Delsarte–Yudin bounds for 102 particles on the sphere S³ with the Coulomb repulsion 1/r

N = 102 classical particles lie on the unit sphere in ℝ⁴, and r is the chord between two. The energy E sums 1/r over all 5151 pairs, and E₀ is its minimum.

Bounds are rounded outwards (lower ones down, upper ones up). Gaps come from the printed bounds, and shares of the gap are rounded so that they add up.

With t = x·y = 1 − r²/2, a pair has f(t) = 1/(2 − 2t)^(1/2). The zonal polynomials of S³ are P₁ = t, P₂ = (4t² − 1)/3, P₃ = 2t³ − t, P₄ = (16t⁴ − 12t² + 1)/5, P₅ = (16t⁵ − 16t³ + 3t)/3, P₆ = (64t⁶ − 80t⁴ + 24t² − 1)/7, P₇ = 16t⁷ − 24t⁵ + 10t³ − t, … By the addition theorem, each structure factor S_k = 1 + (1/51) Σ_pairs P_k(t) is a sum of squares. For h = Σ c_k P_k,
E = 5202 c₀ − 51 h(1) + Σ_pairs (f − h) + 51 Σ_(k≥1) c_k S_k,
so E₀ ≥ 5202 c₀ − 51 h(1) if h ≤ f and c₁, c₂, … ≥ 0.

Where should h touch f? The uniform moments are ⟨t^j⟩ = 0, 1/4, 0, 1/8, 0, 5/64, 0, 7/128, 0, … If S₁ to S_m vanished, a particle's 101 partners would have Σ t^j = 102⟨t^j⟩ − 1 = −1, 49/2, −1, 47/4, −1, 223/32, −1, 293/64, −1, … up to j = m. Rule m, the Gauss or Radau quadrature for these sums, puts w partners at each root t of a polynomial. As f's derivatives are nonnegative, its Hermite interpolant there is an h ≤ f. Each has c_k ≥ 0, and proves E₀ ≥ 51 Σ w f. The last column is the rule's own 1 + Σ w P_(m+1)(t), which no real configuration can make negative. The table skips some m, and its entries are calculated from the unrounded t and w.
m | polynomial | t (w) | f(t) | lower bound | S_(m+1)
1 | 101t + 1 | −0.010 (101) | 0.7036 | 3624 | −33
2 | (t + 1)(200t − 47) | −1 (20.03), 0.235 (80.97) | 0.5000, 0.8085 | 3849 | −36
3 | 194t² + 6t − 47 | −0.508 (49.93), 0.477 (51.07) | 0.5758, 0.9778 | 4012 | −19
4 | (t + 1)(282t² − 82t − 47) | −1 (7.08), −0.288 (55.7), 0.579 (38.22) | 0.5000, 0.6231, 1.089 | 4074.0 | −20
7 | 576t⁴ + 80t³ − 402t² − 30t + 31 | −0.817 (13.29), −0.336 (35.16), 0.260 (36.33), 0.753 (16.21) | 0.5246, 0.6118, 0.8222, 1.424 | 4153.45 | −7.4
8 | (t + 1)(2480t⁴ − 512t³ − 1488t² + 192t + 93) | −1 (1.71), −0.700 (19.3), −0.205 (34.79), 0.339 (31.3), 0.772 (13.9) | 0.5000, 0.5424, 0.6442, 0.8696, 1.481 | 4158.92 | −6.3
9 | 752t⁵ + 240t⁴ − 656t³ − 144t² + 105t + 9 | −0.878 (7.41), −0.544 (22.7), −0.080 (31.78), 0.399 (26.7), 0.784 (12.42) | 0.5160, 0.5691, 0.6804, 0.9121, 1.521 | 4161.57 | −2.2
10 | (t + 1)(3072t⁵ + 400t⁴ − 2560t³ − 240t² + 384t + 15) | −1 (0.78), −0.815 (10), −0.477 (22.87), −0.039 (29.97), 0.415 (25.28), 0.786 (12.1) | 0.5000, 0.5248, 0.5818, 0.6939, 0.9241, 1.529 | 4162.00 | 3.1
At m = 11, 352t⁶ + 672t⁵ − 160t⁴ − 560t³ − 36t² + 84t + 5 has a root outside (−1, 1). Rule 10 has S₁₂ = 9.7, S₁₃ = −3.4, S₁₄ = −2.9, S₁₅ = 1.3, S₁₆ = 1.2.

For an explicit h of degree 7, round the nodes to −0.8, −0.8, −0.35, −0.35, 0.25, 0.25, 0.75, 0.75 (doubled where h is tangent). Calculated unrounded and shown to 6 decimals, f's divided differences are
order 0: 0.527046, 0.527046, 0.608581, 0.608581, 0.816497, 0.816497, 1.414214, 1.414214
order 1: 0.146402, 0.181187, 0.2254, 0.346527, 0.544331, 1.195434, 2.828427
order 2: 0.077302, 0.098251, 0.201877, 0.329674, 1.302206, 3.265986
order 3: 0.046554, 0.098692, 0.212995, 0.88412, 3.927561
order 4: 0.049656, 0.10886, 0.610114, 2.766765
order 5: 0.056385, 0.32339, 1.960592
order 6: 0.172261, 1.056259
order 7: 0.570321
h = 0.527046 + 0.146402(t + 0.8) + 0.077302(t + 0.8)² + 0.046554(t + 0.8)²(t + 0.35) + 0.049656(t + 0.8)²(t + 0.35)² + 0.056385(t + 0.8)²(t + 0.35)²(t − 0.25) + 0.172261(t + 0.8)²(t + 0.35)²(t − 0.25)² + 0.570321(t + 0.8)²(t + 0.35)²(t − 0.25)²(t − 0.75)
= 0.705605 + 0.355796t + 0.304108t² + 0.201872t³ − 0.125406t⁴ + 0.049927t⁵ + 0.771099t⁶ + 0.570321t⁷
= 0.826198 + 0.597092 P₁ + 0.482848 P₂ + 0.375415 P₃ + 0.262021 P₄ + 0.169764 P₅ + 0.084339 P₆ + 0.035645 P₇.
Here f − h = (t + 0.8)²(t + 0.35)²(t − 0.25)²(t − 0.75)² f⁽⁸⁾(ξ)/40320 ≥ 0, h(1) = 2.833322 and E₀ ≥ 4153.3.

Rule 10 violates S₁₃ ≥ 0. Linear programs go further, with h ≤ f proved in interval arithmetic.
degree | k > 10 held at S_k ≈ 0 | nearest shells t (w) with w ≥ 0.01, uncertified | lower bound | next S_k ≤ −0.002 (k ≤ 30) | seconds
13 | 13 | −0.03 (29.35), 0.417 (25.06), 0.786 (12.07) | 4162.03 | S₁₄ = −5.7 | 0.07
14 | 13, 14 | 0.014 (24.58), 0.424 (24.1), 0.787 (11.97) | 4162.13 | S₁₅ = −4.4 | 0.06
15 | 13, 14, 15 | 0.117 (15.25), 0.437 (22.16), 0.788 (11.83) | 4162.24 | S₁₆ = −2.9 | 0.06
16 | 13, 14, 15, 16 | 0.201 (12.72), 0.45 (19.86), 0.789 (11.73) | 4162.307 | S₁₇ = −2.1 | 0.08
30 | 13, 14, 15, 16, 17, 21, 22, 26, 27 | 0.29 (12.77), 0.469 (15.83), 0.789 (11.63) | 4162.365 | – | 0.1

The best of 1000 numerical descents has, numerically, 28 kinds of site, with t from −0.939 to 0.836. Its verified energy gives 4162.365 ≤ E₀ ≤ 4163.249. Random positions average 4372.3, so the correlation energy (the amount that the upper bound saves) is 209.1. Relative to the correlation energy, the gap is 258% at degree 1, 150% at 2, 72% at 3, 43% at 4, 4.7% at 7, 2.1% at 8, 0.80% at 9, 0.60% at 10, 0.58% at 13, 0.54% at 14, 0.48% at 15, 0.45% at 16 and 0.42% at 30.

Of the remaining gap of 0.884, Σ (f − h) supplies 62.7% (all shares are uncertified, and from unrounded values). Here the trial's pairs are assigned to the relaxed optimum's nearest shell in t, for the first 7 of 10:
r | partners, relaxed | partners, trial | share of gap
0.649 | 11.6 | 12 | 57.8%
1.030 | 15.8 | 16.65 | 2.2%
1.191 | 12.8 | 12.27 | 0.2%
1.386 | 5.43 | 6.53 | under 0.1%
1.467 | 19.0 | 16.45 | under 0.1%
1.599 | 8.79 | 8.45 | under 0.1%
1.703 | 4.86 | 9.37 | under 0.1%
The S_k supply 37.3%, with 8.1% from those that the next table leaves out. Forbidding P_k at degree 30 adds the last column to the relative gap. A 0 means zero within the solvers' tolerance.
k | c_k | relaxed S_k | trial S_k | share of gap | loss
1 | 0.614 | 0 | 1.3×10⁻¹¹ | under 0.1% | 594%
2 | 0.515 | 0 | 5.1×10⁻⁵ | 0.2% | 222%
8 | 0.0384 | 0 | 0.0052 | 1.2% | 3.7%
9 | 0.0142 | 0 | 0.16 | 13.2% | 1.2%
10 | 0 | 0.024 | 0.64 | 0% | 0
11 | 0 | 5.7 | 4.9 | 0% | 0
12 | 0 | 3.1 | 2.5 | 0% | 0
13 | 0.00476 | 0 | 0.43 | 11.7% | 0.091%
15 | 0.00501 | 0 | 0.10 | 2.9% | 0.10%

No slack term can exceed the gap, so a ground state has every r ≥ 0.27 (by interval bounds on the last f − h; the trial's least is 0.572) and S₁ ≤ 0.884/(51c₁) ≤ 0.029, or |Σx| ≤ 1.8.